Bazley's bounds for two electrons on a 3-sphere, with truncated Coulomb repulsion

Two electrons on the surface of a 3-sphere in ℝ⁴ have H = −½(∇₁² + ∇₂²) + V, with V = 8/(1 + r) along the chord r, for unit radius. E is the lowest level of symmetry ³Dᵉ, whose states are functions of r times x₁y₁ − x₂y₂.

Bounds are rounded outwards (lower ones down, upper ones up). Gaps come from the printed numbers.

Write the state as f(r) times the free state with orbital momenta 0 and 2. On f, H = 4 + K + V, and means ⟨…⟩ have the weight r⁴(4 − r²)^(3/2) on [0, 2]. Here Krᵏ = ¼k(k + 8) rᵏ − k(k + 3) rᵏ⁻², so Kr² = −10 + 5r² and Kr⁴ = −28r² + 12r⁴. ⟨Krᵏ⟩ = 0 and ⟨r⟩ = μ = (4096/945)/π ≈ 1.379680 give ⟨r²⟩ = 2, ⟨r³⟩ = (24/11)μ, ⟨r⁴⟩ = 14/3, ⟨r⁵⟩ = (768/143)μ, ⟨r⁶⟩ = 12, ⟨r⁷⟩ = (2048/143)μ, ⟨r⁸⟩ = 33 and ⟨r⁹⟩ = (98304/2431)μ.

K has eigenfunctions f₀ = 1, f₁ = 1 − (1/2)r² and f₂ = 1 − (6/5)r² + (3/10)r⁴, at 0, 5 and 12, and ⟨f₁²⟩ = ⟨1 − r² + (1/4)r⁴⟩ = 1 − 2 + 7/6 = 1/6 and ⟨f₂²⟩ = ⟨1 − (12/5)r² + (51/25)r⁴ − (18/25)r⁶ + (9/100)r⁸⟩ = 1 − 24/5 + 238/25 − 216/25 + 297/100 = 1/20. If P projects on the first n, Schwarz's inequality gives Bazley's V ≥ P(PV⁻¹P)⁻¹P. K plus this smaller operator is an n × n matrix with all other levels untouched, so its levels are lower bounds. V⁻¹ = (1 + r)/8 needs
⟨f₀|1 + r|f₀⟩ = ⟨1 + r⟩ = 1 + μ
⟨f₀|1 + r|f₁⟩ = ⟨1 + r − (1/2)r² − (1/2)r³⟩ = 1 + μ − 1 − (12/11)μ = −(1/11)μ
⟨f₁|1 + r|f₁⟩ = ⟨1 + r − r² − r³ + (1/4)r⁴ + (1/4)r⁵⟩ = 1/6 + (23/143)μ
⟨f₀|1 + r|f₂⟩ = ⟨1 + r − (6/5)r² − (6/5)r³ + (3/10)r⁴ + (3/10)r⁵⟩ = −(1/143)μ
⟨f₁|1 + r|f₂⟩ = ⟨1 + r − (17/10)r² − (17/10)r³ + (9/10)r⁴ + (9/10)r⁵ − (3/20)r⁶ − (3/20)r⁷⟩ = −(17/715)μ
⟨f₂|1 + r|f₂⟩ = ⟨1 + r − (12/5)r² − (12/5)r³ + (51/25)r⁴ + (51/25)r⁵ − (18/25)r⁶ − (18/25)r⁷ + (9/100)r⁸ + (9/100)r⁹⟩ = 1/20 + (2887/60775)μ.
Normalized, V⁻¹ ≈ [[0.2975, −0.03840, −0.005393], [−0.03840, 0.2914, −0.04492], [−0.005393, −0.04492, 0.2888]], which is inverted before rounding.
n = 1 gives the level 8/(1 + μ) ≈ 3.362 < 5, so E − 4 ≥ 3.361.
For n = 2, inverting and adding K gives [[3.420, 0.451], [0.451, 8.491]], with lowest eigenvalue 5.9555 − √(2.5355² + 0.451²) ≈ 3.380 < 12, so E − 4 ≥ 3.380.
For n = 3, inverting and adding K gives [[3.4253, 0.4726, 0.1374], [0.4726, 8.5808, 0.5657], [0.1374, 0.5657, 15.5526]], with lowest eigenvalue 3.382 < 21, so E − 4 ≥ 3.381.

Rayleigh–Ritz in the same functions gives upper bounds. Here are the bounds on E − 4, with gaps relative to V's shift of this level, about 3.38.
n | lower | upper | gap
1 | 3.361 | 3.427 | 2.0%
2 | 3.3802 | 3.3830 | 0.083%
4 | 3.38201 | 3.38214 | 0.0038%
8 | 3.3821188 | 3.3821221 | 9.8×10⁻⁵%
16 | 3.382121867 | 3.382121916 | 1.4×10⁻⁶%
32 | 3.38212191402 | 3.38212191452 | 1.5×10⁻⁸%
Altogether 7.38212191402 ≤ E ≤ 7.38212191452.